Density-matrix bounds for chlorine trifluoride (ClF₃) along its umbrella motion at Cl, (4e, 4o)

The model geometry is planar C2v, with these bond lengths in Å: Cl–F1 1.63; Cl–F2, Cl–F3 1.72. Angle: F1–Cl–F2 87°. The three bonds of Cl make equal angles θ with a plane through it, and are tilted rigidly, at fixed azimuths, to θ = 0°, 10°, 15°, 20°, 25°, 30° and 40°. At each point H is the Coulomb Hamiltonian of 4 electrons in the 4 natural orbitals of a ¹A′ CASSCF/cc-pVDZ solution, with 20 inner orbitals (13 a′, 7 a″) kept full. This finite model is defined by its integrals in double precision, and its lower bounds say nothing about the continuum.

Orbitals at 10° (Cs labels; main atomic weights):
1 (a′): σ(Cl–F1); F1 2p 47%, Cl 3p 38%
2 (a′): mixed; F2/F3 2p 71%, F1 2p 17%
3 (a″): σ*(Cl–F2, Cl–F3); Cl 3p 53%, F2/F3 2p 40%
4 (a′): σ*(Cl–F1); Cl 3p 46%, F1 2p 34%

E(θ) is H's lowest singlet eigenvalue, in millihartree (mEh) from −757.489 hartree. The correlation energy will mean its depth below the restricted Hartree–Fock solution of H that is reached from Φ, the closed-shell determinant of these orbitals with most weight in that state. How do the lower bounds hold up along this path, and do MP2 or coupled cluster fall below them?

Energy bounds are rounded outwards (lower ones down, upper ones up), and MP2, CCSD and CCSD(T) energies towards E. The bounds' gaps, and the percentages that follow, come from the printed numbers, and are rounded up where marked ≤.

⟨H⟩ is linear in the one- and two-electron density matrices (the moments), so its minimum under conditions that every state obeys is a lower bound, here certified in interval arithmetic. The minimizing moments are called the optimum. With annihilators a, occupations n = a†a and their total N, ⟨B†B⟩ ≥ 0 for any linear combination B of monomials aa (D), a†a† (Q) or a†a (G). For aaa (T1) or a†aa (T2), the three-electron terms cancel in ⟨B†B + BB†⟩ ≥ 0. The moments are spin-invariant, and obey the sum rules ⟨X(N − 4)⟩ = ⟨XS_z⟩ = 0 for X = 1 or a†a.

Full CI gives the trial state Ψ (¹A′), which is numerically exact, so the gaps below are the lower bounds' own slack.
θ | natural occupations | weight of Φ | correlation energy | E ≤
0° | 1.94 1.93 0.07 0.06 | 0.94 | 70.5 | −83.535
10° | 1.94 1.93 0.07 0.06 | 0.94 | 70.6 | −71.159
15° | 1.94 1.93 0.07 0.06 | 0.94 | 70.8 | −56.654
20° | 1.95 1.92 0.08 0.06 | 0.93 | 71.0 | −37.364
25° | 1.95 1.91 0.08 0.06 | 0.93 | 71.5 | −12.557
30° | 1.95 1.90 0.09 0.06 | 0.92 | 72.7 | 20.968
40° | 1.95 1.83 0.16 0.06 | 0.89 | 82.5 | 149.428

Lower bounds, with each gap as a share of the correlation energy:
θ | DQ | DQG | DQG+T1 | DQG+T1+T2
0° | −101.93 (26%) | −83.798 (0.37%) | −83.631 (0.14%) | −83.536 (≤ 0.0015%)
10° | −89.34 (26%) | −71.461 (0.43%) | −71.253 (0.13%) | −71.160 (≤ 0.0015%)
15° | −74.51 (25%) | −57.009 (0.50%) | −56.740 (0.12%) | −56.655 (≤ 0.0015%)
20° | −54.71 (24%) | −37.802 (0.62%) | −37.434 (0.099%) | −37.365 (≤ 0.0015%)
25° | −29.24 (23%) | −13.126 (0.80%) | −12.611 (0.076%) | −12.558 (≤ 0.0014%)
30° | 5.00 (22%) | 20.215 (1.0%) | 20.925 (0.059%) | 20.967 (≤ 0.0014%)
40° | 133.42 (19%) | 148.126 (1.6%) | 149.356 (0.087%) | 149.427 (≤ 0.0013%)
mean seconds | 0.03 | 0.06 | 0.08 | 0.2

Next is the DQG optimum, uncertified. An eigenvalue is the least value of a condition's mean square over B with coefficients of norm 1 (– if above −10⁻⁵).
θ | DQG gap | largest difference from Ψ's occupations | T1 eigenvalue | T2 eigenvalue | gap closed by T1
0° | 0.263 | 0.0006 | −0.00040 | −0.00080 | 63%
10° | 0.302 | 0.0007 | −0.00047 | −0.00092 | 69%
15° | 0.355 | 0.0008 | −0.00057 | −0.0011 | 76%
20° | 0.438 | 0.0010 | −0.00074 | −0.0014 | 84%
25° | 0.569 | 0.0013 | −0.0010 | −0.0019 | 91%
30° | 0.753 | 0.0018 | −0.0014 | −0.0029 | 94%
40° | 1.302 | 0.0028 | −0.0030 | −0.0064 | 94%

At 10°, Ψ has the leading weights |2200⟩ 0.937, |2020⟩ 0.024, |0202⟩ 0.018 (digits are occupations of that point's natural orbitals, in order). The DQG optimum violates T2, for example on orbitals 1 [σ(Cl–F1)], 2 [mixed] and 4 [σ*(Cl–F1)]. Take B₁ = a†₁↓a₄↓a₂↑ and B₂ = a†₂↓a₄↓a₂↑ (braces are anticommutators).
rounded mean of | Ψ | DQG
{B₁†, B₁} = (1−n₁↓)n₂↑n₄↓ + n₁↓(1−n₂↑)(1−n₄↓) = n₁↓ − n₁↓n₂↑ − n₁↓n₄↓ + n₂↑n₄↓ | 0.04152 | 0.04326
{B₂†, B₂} = n₂↑(1−n₂↓)n₄↓ + (1−n₂↑)n₂↓(1−n₄↓) | 0.00876 | 0.00807
{B₁†, B₂} = −[n₂↑n₄↓ − (1−n₂↑)(1−n₄↓)]a†₂↓a₁↓ = (1 − n₂↑ − n₄↓)a†₂↓a₁↓ | −0.01893 | −0.01894
In the last column the cross term's size exceeds the Cauchy–Schwarz limit √(0.04326×0.00807) = 0.01868. For B = 2B₁ + 5B₂, ⟨B†B + BB†⟩ = 4×0.04326 + 25×0.00807 − 20×0.01894 = −0.00401, against 0.00648 in Ψ. Alone, this 2×2 block gives E ≥ −71.448, closing 4.3% of the gap.

That optimum also violates T1, for example on orbitals 1 [σ(Cl–F1)], 2 [mixed] and 4 [σ*(Cl–F1)]. Take B₁ = a₄↑a₂↓a₁↑ and B₂ = a₄↑a₁↓a₁↑.
rounded mean of | Ψ | DQG
{B₁†, B₁} = n₁↑n₂↓n₄↑ + (1−n₁↑)(1−n₂↓)(1−n₄↑) = 1 − n₁↑ − n₂↓ − n₄↑ + n₁↑n₂↓ + n₁↑n₄↑ + n₂↓n₄↑ | 0.00874 | 0.00818
{B₂†, B₂} = n₁↑n₁↓n₄↑ + (1−n₁↑)(1−n₁↓)(1−n₄↑) | 0.00261 | 0.00331
{B₁†, B₂} = [n₁↑n₄↑ − (1−n₁↑)(1−n₄↑)]a†₂↓a₁↓ = −(1 − n₁↑ − n₄↑)a†₂↓a₁↓ | 0.00469 | 0.00536
In the last column the cross term's size exceeds the Cauchy–Schwarz limit √(0.00818×0.00331) = 0.00520. For B = 2B₁ − 3B₂, ⟨B†B + BB†⟩ = 4×0.00818 + 9×0.00331 − 12×0.00536 = −0.00181, against 0.00217 in Ψ. Alone, this 2×2 block gives E ≥ −71.452, closing 3.0% of the gap.

At 40°, where the DQG gap is largest in mEh, Ψ has the leading weights |2200⟩ 0.894, |2020⟩ 0.070, |0202⟩ 0.017. The DQG optimum violates T1, for example on orbitals 2, 3 [σ*(Cl–F2, Cl–F3)] and 4 [σ*(Cl–F1)]. Take B₁ = a₄↓a₄↑a₃↑ and B₂ = a₃↑a₂↓a₂↑.
rounded mean of | Ψ | DQG
{B₁†, B₁} = n₃↑n₄↑n₄↓ + (1−n₃↑)(1−n₄↑)(1−n₄↓) = 1 − n₃↑ − n₄↑ − n₄↓ + n₃↑n₄↑ + n₃↑n₄↓ + n₄↑n₄↓ | 0.8956 | 0.8959
{B₂†, B₂} = n₂↑n₂↓n₃↑ + (1−n₂↑)(1−n₂↓)(1−n₃↑) | 0.0030 | 0.0027
{B₁†, B₂} = [n₃↑ + (1−n₃↑)]a†₄↑a†₄↓a₂↓a₂↑ = a†₄↑a†₄↓a₂↓a₂↑ | −0.0519 | −0.0686
For B = B₁ + 10B₂, the last column gives ⟨B†B + BB†⟩ = 0.8959 + 100×0.0027 − 20×0.0686 = −0.2061, against 0.1576 in Ψ. Alone, this 2×2 block gives E ≥ 148.365, closing 18% of the gap.

MP2, CCSD (iterated from the CISD amplitudes) and CCSD(T) are floating-point values for the same H, on the restricted Hartree–Fock solution that Φ relaxes to. A value below a lower bound is marked with the first rung that shows it. Unmarked values lie above E.
θ | HOMO–LUMO gap (hartree) | MP2 | CCSD | CCSD(T)
0° | 0.74 | −57.5 | −83.433 | −83.561 < DQG+T1+T2
10° | 0.73 | −44.9 | −71.018 | −71.177 < DQG+T1+T2
15° | 0.71 | −30.1 | −56.459 | −56.660 < DQG+T1+T2
20° | 0.68 | −10.3 | −37.09 | −37.349
25° | 0.65 | 15.2 | −12.15 | −12.509
30° | 0.61 | 49.8 | 21.57 | 21.069
40° | 0.50 | 185.1 | 150.94 | 149.75
CCSD(T) is below this H's exact energy at 0°, 10° and 15°, at 0° by at least −83.536 − (−83.561) = 0.025 mEh (0.035% of the correlation energy).

One point's lower bound and another's upper bound enclose E(40°) − E(0°), which the trial energies put at 232.963.
conditions | at least | at most | width over that
DQG | 148.126 − (−83.535) = 231.661 | 149.428 − (−83.798) = 233.226 | 0.67%
DQG+T1 | 149.356 − (−83.535) = 232.891 | 149.428 − (−83.631) = 233.059 | 0.072%
DQG+T1+T2 | 149.427 − (−83.535) = 232.962 | 149.428 − (−83.536) = 232.964 | 0.00086%
DQG proves that 0° is the lowest of these points in this orbital space, whereas DQ cannot rule out 10°.